Sharing the field among bonds: the XYZ model in a field on a triangle with three tails

Each site has a spin ½ with Pauli matrices X, Y, Z, and a string is a product of these. Enclose the lowest eigenvalue E₀ of
  (a) H = −10X₁X₂ − 5Y₁Y₂ − Z₁Z₂ − 10X₁X₃ − 5Y₁Y₃ − Z₁Z₃ − 7X₁X₄ − 2Y₁Y₄ + 2Z₁Z₄ − 10X₂X₃ − 5Y₂Y₃ − Z₂Z₃ − 7X₂X₅ − 2Y₂Y₅ + 2Z₂Z₅ − 7X₃X₆ − 2Y₃Y₆ + 2Z₃Z₆ − 18Z₁ − 18Z₂ − 18Z₃ − 6Z₄ − 6Z₅ − 6Z₆
  (b) H = −2X₁X₂ + Y₁Y₂ + 2Z₁Z₂ − 2X₁X₃ + Y₁Y₃ + 2Z₁Z₃ − 5X₁X₄ − 2Y₁Y₄ − Z₁Z₄ − 2X₂X₃ + Y₂Y₃ + 2Z₂Z₃ − 5X₂X₅ − 2Y₂Y₅ − Z₂Z₅ − 5X₃X₆ − 2Y₃Y₆ − Z₃Z₆ − 6Z₁ − 6Z₂ − 6Z₃ − 2Z₄ − 2Z₅ − 2Z₆
  (c) H = −5X₁X₂ − 5X₁X₃ − 5X₁X₄ + Y₁Y₄ + 2Z₁Z₄ − 5X₂X₃ − 5X₂X₅ + Y₂Y₅ + 2Z₂Z₅ − 5X₃X₆ + Y₃Y₆ + 2Z₃Z₆ − 8Z₁ − 8Z₂ − 8Z₃ − 3Z₄ − 3Z₅ − 3Z₆
  (d) H = −9X₁X₂ − 4Y₁Y₂ − 8X₁X₃ − 3Y₁Y₃ + Z₁Z₃ − 10X₁X₄ − 5Y₁Y₄ − Z₁Z₄ − 8X₂X₃ − 3Y₂Y₃ + Z₂Z₃ − 10X₂X₅ − 5Y₂Y₅ − Z₂Z₅ − 8X₃X₆ − 3Y₃Y₆ + Z₃Z₆ − 18Z₁ − 18Z₂ − 18Z₃ − 6Z₄ − 6Z₅ − 6Z₆

Bounds are rounded outwards (lower ones down, upper ones up). Percentages come from the rounded numbers as printed.

(a) Giving each term its own lowest eigenvalue, E₀ ≥ −153. On one bond, ZZ = q = ±1 is conserved, so YY = −qXX and the second Z is q times the first. That leaves two anticommuting strings, so xXX + yYY + zZZ with fields −b and −b′ has the lowest level qz − √((x − qy)² + (b + qb′)²), listed below for q = 1 and then −1. Each site's field may be divided among its bonds so as to raise the total. Split H into the left sides of
  −10X₁X₂ − 5Y₁Y₂ − Z₁Z₂ − 6Z₁ − 6Z₂ ≥ min(−1 − √(5² + 12²), 1 − √(15² + 0²)) = −14
  −10X₁X₃ − 5Y₁Y₃ − Z₁Z₃ − 6Z₁ − 6Z₃ ≥ −14
  −7X₁X₄ − 2Y₁Y₄ + 2Z₁Z₄ − 6Z₁ − 6Z₄ ≥ min(2 − √(5² + 12²), −2 − √(9² + 0²)) = −11
  −10X₂X₃ − 5Y₂Y₃ − Z₂Z₃ − 6Z₂ − 6Z₃ ≥ −14
  −7X₂X₅ − 2Y₂Y₅ + 2Z₂Z₅ − 6Z₂ − 6Z₅ ≥ −11
  −7X₃X₆ − 2Y₃Y₆ + 2Z₃Z₆ − 6Z₃ − 6Z₆ ≥ −11
So E₀ ≥ −75.

Both values of q tie on every bond, as these fields are tuned to make a product state exact. With ⟨Z⟩ = 2/3 and ⟨X⟩ = √5/3 on every site, ⟨H⟩ = −51·(5/9) + 3·(4/9) − 72·(2/3) = −75. The bounds meet, so E₀ = −75.

(b) Term by term, E₀ ≥ −63. Split H into the left sides of
  −2X₁X₂ + Y₁Y₂ + 2Z₁Z₂ − 2Z₁ − 2Z₂ ≥ min(2 − √(3² + 4²), −2 − √(1² + 0²)) = −3
  −2X₁X₃ + Y₁Y₃ + 2Z₁Z₃ − 2Z₁ − 2Z₃ ≥ −3
  −5X₁X₄ − 2Y₁Y₄ − Z₁Z₄ − 2Z₁ − 2Z₄ ≥ min(−1 − √(3² + 4²), 1 − √(7² + 0²)) = −6
  −2X₂X₃ + Y₂Y₃ + 2Z₂Z₃ − 2Z₂ − 2Z₃ ≥ −3
  −5X₂X₅ − 2Y₂Y₅ − Z₂Z₅ − 2Z₂ − 2Z₅ ≥ −6
  −5X₃X₆ − 2Y₃Y₆ − Z₃Z₆ − 2Z₃ − 2Z₆ ≥ −6
So E₀ ≥ −27.

With ⟨Z⟩ = 1/2 and ⟨X⟩ = √3/2 on every site, ⟨H⟩ = −21·(3/4) + 3·(1/4) − 24·(1/2) = −27. The bounds meet, so E₀ = −27.

(c) Term by term, E₀ ≥ −72. Split H into the left sides of
  −5X₁X₂ − (5/2)Z₁ − (5/2)Z₂ ≥ min(−√(5² + 5²), −√(5² + 0²)) = −5√2
  −5X₁X₃ − (5/2)Z₁ − (5/2)Z₃ ≥ −5√2
  −5X₁X₄ + Y₁Y₄ + 2Z₁Z₄ − 3Z₁ − 3Z₄ ≥ min(2 − √(6² + 6²), −2 − √(4² + 0²)) = 2 − 6√2
  −5X₂X₃ − (5/2)Z₂ − (5/2)Z₃ ≥ −5√2
  −5X₂X₅ + Y₂Y₅ + 2Z₂Z₅ − 3Z₂ − 3Z₅ ≥ 2 − 6√2
  −5X₃X₆ + Y₃Y₆ + 2Z₃Z₆ − 3Z₃ − 3Z₆ ≥ 2 − 6√2
So E₀ ≥ 6 − 33√2 ≥ −40.6691.

For an upper bound, take these blocks side by side (unnormalized, with Z = 1 on ↑):
  5|↑↑⟩ − 3|↑↓⟩ − 3|↓↑⟩ + 2|↓↓⟩ on sites 1 and 3, with ⟨X₁⟩ = ⟨X₃⟩ = −42/47, ⟨Y₁⟩ = ⟨Y₃⟩ = 0, ⟨Z₁⟩ = ⟨Z₃⟩ = 21/47, ⟨X₁X₃⟩ = 38/47
  5|↑↑⟩ − 3|↑↓⟩ − 3|↓↑⟩ + 2|↓↓⟩ on sites 2 and 5, with ⟨X₂⟩ = −42/47, ⟨Z₂⟩ = ⟨Z₅⟩ = 21/47, ⟨X₂X₅⟩ = 38/47, ⟨Y₂Y₅⟩ = −2/47, ⟨Z₂Z₅⟩ = 11/47
  3|↑⟩ − 2|↓⟩ on site 4, with ⟨X₄⟩ = −12/13, ⟨Y₄⟩ = 0, ⟨Z₄⟩ = 5/13
  3|↑⟩ − 2|↓⟩ on site 6, with ⟨X₆⟩ = −12/13, ⟨Y₆⟩ = 0, ⟨Z₆⟩ = 5/13
A term's mean is the product of its parts' means in the blocks. This gives ⟨H⟩ = −5·(−42/47)·(−42/47) − 5·(38/47) − 5·(−42/47)·(−12/13) + 2·(21/47)·(5/13) − 5·(−42/47)·(−42/47) − 5·(38/47) − 2/47 + 2·(11/47) − 5·(−42/47)·(−12/13) + 2·(21/47)·(5/13) − 8·(21/47) − 8·(21/47) − 8·(21/47) − 3·(5/13) − 3·(21/47) − 3·(5/13) ≤ −37.5779.

Hence −40.6691 ≤ E₀ ≤ −37.5779, a gap of 8.2% of the trial energy's depth below the spectrum's mean (at 0). Numerically (uncertified) E₀ ≈ −37.8828, so the lower bound has 90% of the slack.

(d) Term by term, E₀ ≥ −153. Split H into the left sides of
  −9X₁X₂ − 4Y₁Y₂ − 6Z₁ − 6Z₂ ≥ min(−√(5² + 12²), −√(13² + 0²)) = −13
  −8X₁X₃ − 3Y₁Y₃ + Z₁Z₃ − 6Z₁ − 6Z₃ ≥ min(1 − √(5² + 12²), −1 − √(11² + 0²)) = −12
  −10X₁X₄ − 5Y₁Y₄ − Z₁Z₄ − 6Z₁ − 6Z₄ ≥ min(−1 − √(5² + 12²), 1 − √(15² + 0²)) = −14
  −8X₂X₃ − 3Y₂Y₃ + Z₂Z₃ − 6Z₂ − 6Z₃ ≥ −12
  −10X₂X₅ − 5Y₂Y₅ − Z₂Z₅ − 6Z₂ − 6Z₅ ≥ −14
  −8X₃X₆ − 3Y₃Y₆ + Z₃Z₆ − 6Z₃ − 6Z₆ ≥ −12
So E₀ ≥ −77.

With ⟨Z⟩ = 2/3 and ⟨X⟩ = √5/3 on every site, ⟨H⟩ = −53·(5/9) + 4/9 − 72·(2/3) = −77. The bounds meet, so E₀ = −77.